Order of two Bloch levels at X in a face-centred cubic lattice with space group F23

A particle in the infinite continuum has H = −∇² + V, with

V = −3 C₁ − 1.5 C₂ + 0.4 C₃
C₁ = sin x sin y sin z
C₂ = cos 3x cos y cos z + cyclic
C₃ = cos(4x + 2y) + cos(4x − 2y) + cyclic

Lengths are in units of a/2π and energies of (2πħ/a)²/2m, for a cube of side a. Reciprocal vectors G = (h, j, l) have integer entries that are all even or all odd, and |G|² = h² + j² + l².

At Bloch vector k = (1, 0, 0), sector A is even under (x, y, z) → (−x, −y, z) and (x, −y, −z). Sector B is odd under (−x, −y, z) and (−x, y, −z). Bound their lowest levels, E_A and E_B, and Δ = E_B − E_A. “+ cyclic” adds the two images, under x → y → z → x, of all the terms before it in its sum.

Bounds are rounded outwards (lower ones down, upper ones up), and each term in a sum's upper bound is rounded up. Percentages, and bounds on Δ for this V, come from the printed numbers.

Term by term V ≥ −(3×1 + 1.5×3 + 0.4×6) = −9.9, and subdividing the cell proves V ≥ v = −5.41.

Sector A has symmetrized waves of kinetic energy 1, 2, 5, …, of which 13 are needed.

function | kinetic energy t | mean square
f₁ = cos x | 1 | 1/2
f₂ = cos 2x cos y cos z | 6 | 1/8
f₃ = sin 2x sin y sin z | 6 | 1/8
f₄ = cos 3y cos z | 10 | 1/4
f₅ = cos y cos 3z | 10 | 1/4
f₆ = cos 3x cos 2y | 13 | 1/4
f₇ = cos 2x cos 3y cos z | 14 | 1/8
f₈ = cos 2x cos y cos 3z | 14 | 1/8
f₉ = cos x cos 4z | 17 | 1/4
f₁₀ = cos 4x cos y cos z | 18 | 1/8
f₁₁ = cos x cos 4y cos 2z | 21 | 1/8
f₁₂ = cos 3x cos 4z | 25 | 1/4
f₁₃ = cos 5x cos 2y | 29 | 1/4

C₁f₁ = (1/2) f₃
C₂f₁ = (1/2) f₂ + (1/2) f₄ + (1/2) f₅ + (1/2) f₇ + (1/2) f₈ + (1/2) f₁₀
C₃f₁ = f₆ + f₉ + 2 f₁₁ + f₁₂ + f₁₃
Vf₁ = −0.75 f₂ − 1.5 f₃ − 0.75 f₄ − 0.75 f₅ + 0.4 f₆ − 0.75 f₇ − 0.75 f₈ + 0.4 f₉ − 0.75 f₁₀ + 0.8 f₁₁ + 0.4 f₁₂ + 0.4 f₁₃

So f₁ has energy θ = 1, and squared couplings (after normalization) w₂ = 0.75²/4 = 0.140625, w₃ = 1.5²/4 = 0.5625, w₄ = 0.75²/2 = 0.28125, w₅ = 0.75²/2 = 0.28125, w₆ = 0.4²/2 = 0.08, w₇ = 0.75²/4 = 0.140625, w₈ = 0.75²/4 = 0.140625, w₉ = 0.4²/2 = 0.08, w₁₀ = 0.75²/4 = 0.140625, w₁₁ = 0.8²/4 = 0.16, w₁₂ = 0.4²/2 = 0.08 and w₁₃ = 0.4²/2 = 0.08. W = V − v is nonnegative with mean 5.41 in f₁, so Cauchy–Schwarz gives W ≥ |Wf₁⟩⟨Wf₁|/⟨f₁, Wf₁⟩ (Aronszajn). This rank-one term lifts the lowest level of −∇² + v from −4.41 to at least E, for any E between that and the next level, −3.41, at which Σ w/(t + v − E) ≤ 5.41²/(E + 4.41) − 5.41. At E = −3.42 the left side is 0.703125/4.01 + 0.5625/8.01 + 0.08/11.01 + 0.28125/12.01 + 0.08/15.01 + 0.140625/16.01 + 0.16/19.01 + 0.08/23.01 + 0.08/27.01 ≤ 0.176 + 0.071 + 0.008 + 0.024 + 0.006 + 0.009 + 0.009 + 0.004 + 0.003 = 0.310 and the right is at least 24.153, so E_A ≥ −3.42. V averages 0.2 in f₃, so f₁ + u f₃ has energy (1 − 0.75 u + 1.55 u²)/(1 + 0.25 u²), and u = 0.28 gives E_A ≤ 0.90.

Sector B starts at t = 1, 2, 5, …, of which twelve are needed.

function | t | mean square
g₁ = sin x | 1 | 1/2
g₂ = sin y sin z | 2 | 1/4
g₃ = cos 2x sin y sin z | 6 | 1/8
g₄ = sin 2x cos y cos z | 6 | 1/8
g₅ = sin 3x cos 2y | 13 | 1/4
g₆ = sin 2x cos 3y cos z | 14 | 1/8
g₇ = sin 2x cos y cos 3z | 14 | 1/8
g₈ = sin x cos 4z | 17 | 1/4
g₉ = sin 4x cos y cos z | 18 | 1/8
g₁₀ = sin x cos 4y cos 2z | 21 | 1/8
g₁₁ = sin 3x cos 4z | 25 | 1/4
g₁₂ = sin 5x cos 2y | 29 | 1/4

C₁g₁ = (1/2) g₂ − (1/2) g₃
C₂g₁ = −(1/2) g₄ + (1/2) g₆ + (1/2) g₇ + (1/2) g₉
C₃g₁ = −g₅ − g₈ + 2 g₁₀ + g₁₁ + g₁₂
Vg₁ = −1.5 g₂ + 1.5 g₃ + 0.75 g₄ − 0.4 g₅ − 0.75 g₆ − 0.75 g₇ − 0.4 g₈ − 0.75 g₉ + 0.8 g₁₀ + 0.4 g₁₁ + 0.4 g₁₂

Here θ = 1, and w₂ = 1.5²/2 = 1.125, w₃ = 1.5²/4 = 0.5625, w₄ = 0.75²/4 = 0.140625, w₅ = 0.4²/2 = 0.08, w₆ = 0.75²/4 = 0.140625, w₇ = 0.75²/4 = 0.140625, w₈ = 0.4²/2 = 0.08, w₉ = 0.75²/4 = 0.140625, w₁₀ = 0.8²/4 = 0.16, w₁₁ = 0.4²/2 = 0.08 and w₁₂ = 0.4²/2 = 0.08. Now W has mean 5.41, and E = −3.46 lies between −4.41 and −3.41. The sum is 1.125/0.05 + 0.703125/4.05 + 0.08/11.05 + 0.28125/12.05 + 0.08/15.05 + 0.140625/16.05 + 0.16/19.05 + 0.08/23.05 + 0.08/27.05 ≤ 22.500 + 0.174 + 0.008 + 0.024 + 0.006 + 0.009 + 0.009 + 0.004 + 0.003 = 22.737, against 5.41²/0.95 − 5.41 ≥ 25.398, so E_B ≥ −3.46. V averages 0 in g₂, so g₁ + u g₂ has energy (1 − 1.5 u + u²)/(1 + 0.5 u²), and u = 0.9 gives E_B ≤ 0.33.

So far −4.36 ≤ Δ ≤ 3.75, which leaves the order open. Now let P project on a sector's n functions of least kinetic energy, listed above or not. Ritz's upper bound ignores the rest. Schur's lower bound keeps the couplings to them, but lowers V to −5.41 among them. Aronszajn's lowers W = V + 5.41 ≥ 0 to WP(PWP)⁻¹PW, and also bounds the second level, which Temple's inequality needs.

sector | n | Ritz (upper) | Schur | Aronszajn | Temple | (upper − best lower)/splitting | time
A | 1 | 1.00 | −3.42 | −3.42 | no bound | 628% | 4 ms
A | 4 | 1.00 | −0.17 | −0.06 | no bound | 151% | 4 ms
A | 9 | 0.87 | 0.64 | 0.66 | −0.74 | 30% | 5 ms
A | 21 | 0.780 | 0.752 | 0.753 | 0.360 | 3.8% | 10 ms
A | 49 | 0.76043 | 0.75985 | 0.75986 | 0.74161 | 0.081% | 20 ms
A | 113 | 0.759957 | 0.759944 | 0.759944 | 0.759264 | 0.0018% | 61 ms
B | 1 | 1.00 | −3.67 | −3.46 | no bound | 634% | 4 ms
B | 4 | 0.26 | −0.49 | −0.38 | −4.72 | 91% | 5 ms
B | 9 | 0.120 | 0.027 | 0.032 | −0.358 | 13% | 10 ms
B | 21 | 0.081 | 0.049 | 0.050 | −0.162 | 4.4% | 9 ms
B | 49 | 0.0577 | 0.0564 | 0.0565 | 0.0412 | 0.17% | 19 ms
B | 113 | 0.056645 | 0.056631 | 0.056631 | 0.056290 | 0.0020% | 60 ms

Hence −0.703326 ≤ Δ ≤ −0.703299, and B is lower. Among all the levels at this k (uncertified), E_A is band 2 and E_B is band 1.

First-order perturbation theory gives Δ = 0, missing the splitting. Second order gives 1 − 0.703125/5 − 0.5625/9 − 0.08/12 − 0.28125/13 − 0.08/16 − 0.140625/17 − 0.16/20 − 0.08/24 − 0.08/28 ≈ 0.741 for A, which is provably too low, by about 2.7% of |Δ|. For B it gives 1 − 1.125/1 − 0.703125/5 − 0.08/12 − 0.28125/13 − 0.08/16 − 0.140625/17 − 0.16/20 − 0.08/24 − 0.08/28 ≈ −0.321, which is provably too low, by about 54% of |Δ|.

With λV in place of V, the two unrounded second-order sums predict Δ ≈ −1.063 λ².

λ | predicted | certified Δ
−1 | −1.06 | [−0.617, −0.616]
0.25 | −0.0664 | [−0.0635, −0.0634]
0.5 | −0.266 | [−0.227, −0.226]
1 | −1.06 | [−0.704, −0.703]
2 | −4.25 | [−1.91, −1.90]
4 | −17.0 | [−4.67, −4.66]